Bounds on the lowest ²E′ and ⁴A₂′ levels of three electrons on three charges 5/4 (equilateral triangle, R = 1.25 bohr)

Three electrons move in the continuum around fixed point charges: X(1), X(2) and X(3) form an equilateral triangle of side R, where R = 1.25. In atomic units Ĥ = h₁ + h₂ + h₃ + 1/r₁₂ + 1/r₁₃ + 1/r₂₃, with h = −∇²/2 − (5/4)/r_X(1) − (5/4)/r_X(2) − (5/4)/r_X(3). Energies omit the Coulomb energy among the centres, 3·(25/16)/1.25 = 3.75. The point group is D3h, with X(1) at (0.72, 0, 0), X(2) at (−0.36, 0.63, 0) and X(3) at (−0.36, −0.63, 0). In each of the sectors ²E′ (transforming like x) and ⁴A₂′ (transforming like y(3x² − y²)), the levels are E₀ ≤ E₁ ≤ …, with each multiplet counted once. Enclose E₀.

Bounds are rounded outwards (lower ones and ρ down, upper ones up). Percentage gaps come from the printed numbers.

The simplest bound unites the centres. With the hydrogen-like g_A = −∇²/2 − 3.75/r_A, h = (1/3)g_X(1) + (1/3)g_X(2) + (1/3)g_X(3), so dropping the repulsion and filling each g's shells gives at least −15.8203125 for doublets (1s² 2s) and −10.546875 for quartets (1s 2s 2p). The states of h below −0.33 are counted by the eigenvalues above 1 of its Birman–Schwinger kernel. Expanding that in 1518 Sturmians, with a bound on the rest, shows that eigenvalue number 31 is at most 0.943, so there are only 30: 7×a₁′ + 6×e′ + 4×a₂″ + 3×e″ + a₂′. Gaussian orbitals |i⟩ approximate those, and 2×e′ + e″ + 2×a₁′ + a₂″ more allow for correlation. Bounds on their residuals prove h ≥ Σ eᵢ|i⟩⟨i| − 0.33(1 − P), where P projects on all 39. These are the main ones used below, with their radius about the centre of charge and their e:

orbital | √⟨r²⟩ | e
1a₁′ | 0.996 | −3.1139
1e′ | 1.50 | −1.7909
1a₂″ | 1.87 | −1.3893
2a₁′ | 2.66 | −1.1297
2e′ | 2.9 | −0.8320
1e″ | 3.1 | −0.7606
3e′ | 3.6 | −0.7588
4e′ | 5.8 | −0.4601

Without repulsion a configuration has its bare energy, the sum of its e. Bazley's projection restores part of the repulsion: by Cauchy–Schwarz, 1/r₁₂ is at least the operator that is (Q r₁₂ Q)⁻¹ on a set Q of orbital pairs and 0 elsewhere. One use of it is to split Ĥ into pairs, as half the sum of hᵢ + hⱼ + 2/rᵢⱼ. Each term is then above −3.786 (³E′) as a triplet and −4.558 (¹A₁′) as a singlet. That gives (3/4)(−3.786 − 4.558) ≥ −6.258 for doublets, which have on average 3/2 pairs of each kind, and (3/2)(−3.786) ≥ −5.679 for quartets, whose three pairs are all triplets. With the three projected repulsions kept together, a state with an electron outside P is only known to lie above the other two electrons' bound plus that electron's −0.33. That is a ceiling on the bounds, at −5.341 − 0.33 = −5.671 for doublets and −4.321 − 0.33 = −4.651 for quartets. With all pairs in Q, the sectors with the lowest bounds are:

sector | lowest configuration | bare | configurations | E₀ ≥
²E′ | (1a₁′)² 1e′ | −3.1139 − 3.1139 − 1.7909 = −8.0187 | 3416 | −5.931
²A₂″ | (1a₁′)² 1a₂″ | −3.1139 − 3.1139 − 1.3893 = −7.6171 | 1766 | −5.738
²A₁′ | (1a₁′)² 2a₁′ | −3.1139 − 3.1139 − 1.1297 = −7.3575 | 1890 | −5.711
²E″ | (1a₁′)² 1e″ | −3.1139 − 3.1139 − 0.7606 = −6.9884 | 3172 | ceiling
²A₂′ | 1a₁′ (1e′)² | −3.1139 − 1.7909 − 1.7909 = −6.6957 | 1522 | ceiling
⁴A₂′ | 1a₁′ (1e′)² | −3.1139 − 1.7909 − 1.7909 = −6.6957 | 758 | −5.041
⁴E″ | 1a₁′ 1e′ 1a₂″ | −3.1139 − 1.7909 − 1.3893 = −6.2941 | 1502 | −4.774
⁴E′ | 1a₁′ 1e′ 2a₁′ | −3.1139 − 1.7909 − 1.1297 = −6.0345 | 1540 | −4.724
⁴A₁′ | 1a₁′ 1e′ 2e′ | −3.1139 − 1.7909 − 0.8320 = −5.7368 | 790 | ceiling
⁴A₂″ | 1a₁′ 1e′ 1e″ | −3.1139 − 1.7909 − 0.7606 = −5.6654 | 796 | ceiling

The next bare energies in ²E′ are (1a₁′)² 2e′ at −7.0598, (1a₁′)² 3e′ at −6.9866 and 1a₁′ (1e′)² at −6.6957. The next bare energies in ⁴A₂′ are 1a₁′ 1e′ 2e′ at −5.7368, 1a₁′ 1e′ 3e′ at −5.6636 and 1a₁′ 1e′ 4e′ at −5.3649. With Q limited to pairs of the lowest orbitals (20 s in all), the ceiling and the first two levels' bounds are:

orbitals | ²E′ ceiling | E₀ ≥ | E₁ ≥ | ⁴A₂′ ceiling | E₀ ≥ | E₁ ≥
3 | −5.756 | −6.258 | −6.185 | −4.834 | −5.202 | −5.129
4 | −5.752 | −6.254 | −6.181 | −4.700 | −5.202 | −5.129
5 | −5.735 | −6.237 | −6.164 | −4.691 | −5.193 | −5.120
9 | −5.733 | −6.162 | −6.027 | −4.687 | −5.116 | −5.106
13 | −5.728 | −6.022 | −5.858 | −4.680 | −5.100 | −4.810
18 | −5.724 | −6.015 | −5.830 | −4.677 | −5.094 | −4.784
30 | −5.720 | −6.009 | ceiling | −4.675 | −5.090 | ceiling
35 | −5.715 | −5.988 | ceiling | −4.668 | −5.067 | ceiling
39 | −5.671 | −5.931 | ceiling | −4.651 | −5.041 | ceiling

For a normalized ψ of K symmetrized correlated Gaussians, λ = ⟨Ĥ⟩ is an upper bound and r = (Ĥ − λ)ψ is the residual. If λ < ρ ≤ E₁, then (Ĥ − E₀)(Ĥ − ρ) ≥ 0, which gives Temple's E₀ ≥ λ − ‖r‖²/(ρ − λ). Even with half its kinetic energy, h is certified to stay above −4.1. So with T the electrons' kinetic energy and any s > 0, Ĥ + c ≥ (T + s)/2 for c = 12.3 + s/2. Dividing the product by Ĥ + c discounts the residual's short wavelengths, and gives the weighted bound E₀ ≥ λ − μ(ρ + c)/(ρ − λ) for a certified μ ≥ 2⟨r|(T + s)⁻¹|r⟩. Both norms are rounded up far enough to cover the rounding of λ.

²E′ has ρ = −5.671, s = 2 and c = 13.3:

K | λ | ‖r‖² | μ | Temple's bound | weighted bound | seconds
2 | −5.734 | 3.25 | 0.230 | −57.4 | −33.586 | 0.4
4 | −5.804 | 2.36 | 0.117 | −23.6 | −12.516 | 0.9
8 | −5.846 | 1.85 | 0.0496 | −16.5 | −8.009 | 2.7
16 | −5.863 | 1.21 | 0.0225 | −12.17 | −6.758 | 6.7
32 | −5.871 | 0.638 | 0.00689 | −9.07 | −6.134 | 21
64 | −5.8738 | 0.369 | 0.00219 | −7.70 | −5.9562 | 68
128 | −5.8745 | 0.230 | 0.000629 | −7.01 | −5.8981 | 270

In the last row ρ − λ = 0.2035, so the weighted bound subtracts 0.000629·7.629/0.2035 ≤ 0.0236.

⁴A₂′ has ρ = −4.651, s = 2 and c = 13.3:

K | λ | ‖r‖² | μ | Temple's bound | weighted bound | seconds
2 | −4.928 | 2.64 | 0.152 | −14.46 | −9.675 | 0.5
4 | −4.976 | 1.99 | 0.0769 | −11.10 | −7.023 | 1.0
8 | −5.008 | 1.36 | 0.0250 | −8.82 | −5.614 | 2.4
16 | −5.017 | 0.687 | 0.00834 | −6.90 | −5.215 | 6.6
32 | −5.0201 | 0.398 | 0.00212 | −6.10 | −5.0698 | 20
64 | −5.0209 | 0.199 | 0.000481 | −5.559 | −5.0322 | 68
128 | −5.02110 | 0.112 | 0.000112 | −5.324 | −5.02372 | 240

In the last row ρ − λ = 0.37010, so the weighted bound subtracts 0.000112·8.649/0.37010 ≤ 0.00262.

Here are the lower bounds together. In brackets is each one's gap to the best upper bound, relative to the ionization energy (the ion's ground energy, from a separate trial function, less this level's upper bound: −5.304 + 5.874 = 0.570 for ²E′) and the mean electron repulsion (1.520 for ⁴A₂′).

method | ²E′ | ⁴A₂′
united centres | −15.821 (1745%) | −10.547 (364%)
bare | −8.0187 (376%) | −6.6957 (110%)
pairs | −6.258 (67%) | −5.679 (43%)
Bazley, 39 orbitals | −5.931 (9.9%) | −5.041 (1.3%)
Temple | −7.01 (199%) | −5.324 (20%)
weighted | −5.8981 (4.1%) | −5.02372 (0.17%)
E₀ ∈ | [−5.8981, −5.8745] | [−5.02372, −5.02110]

⁴A₂′ − ²E′ is in [0.85078, 0.87700], and the first row whose bound on ⁴A₂′ proves that order is "pairs". Adding 3.75 for the centres puts ²E′ above −2.149, at least 0.194 above separated centres with one 1s electron on a charge 5/4, one 1s electron on another charge 5/4 and one 1s electron on another charge 5/4 (−25/32 − 25/32 − 25/32 = −2.34375). Adding 3.75 for the centres puts ⁴A₂′ above −1.274, at least 1.069 above separated centres with one 1s electron on a charge 5/4, one 1s electron on another charge 5/4 and one 1s electron on another charge 5/4. The lowest doublet is ²E′, as the same methods give ²A₂″ ≥ −5.738, ²A₁′ ≥ −5.711 and at least −5.671 in every other sector. The lowest quartet is ⁴A₂′, as the same methods give ⁴E″ ≥ −4.774, ⁴E′ ≥ −4.724 and at least −4.651 in every other sector. The last trial functions have these means, which are not bounds (Σ runs over the electrons or their pairs, and equivalent centres are averaged):

state | kinetic energy | r₁₂ | Σ1/rᵢⱼ | Σ1/r_X(1)
²E′ | 3.057 | 2.07 | 1.871 | 2.881
⁴A₂′ | 3.483 | 2.32 | 1.520 | 2.673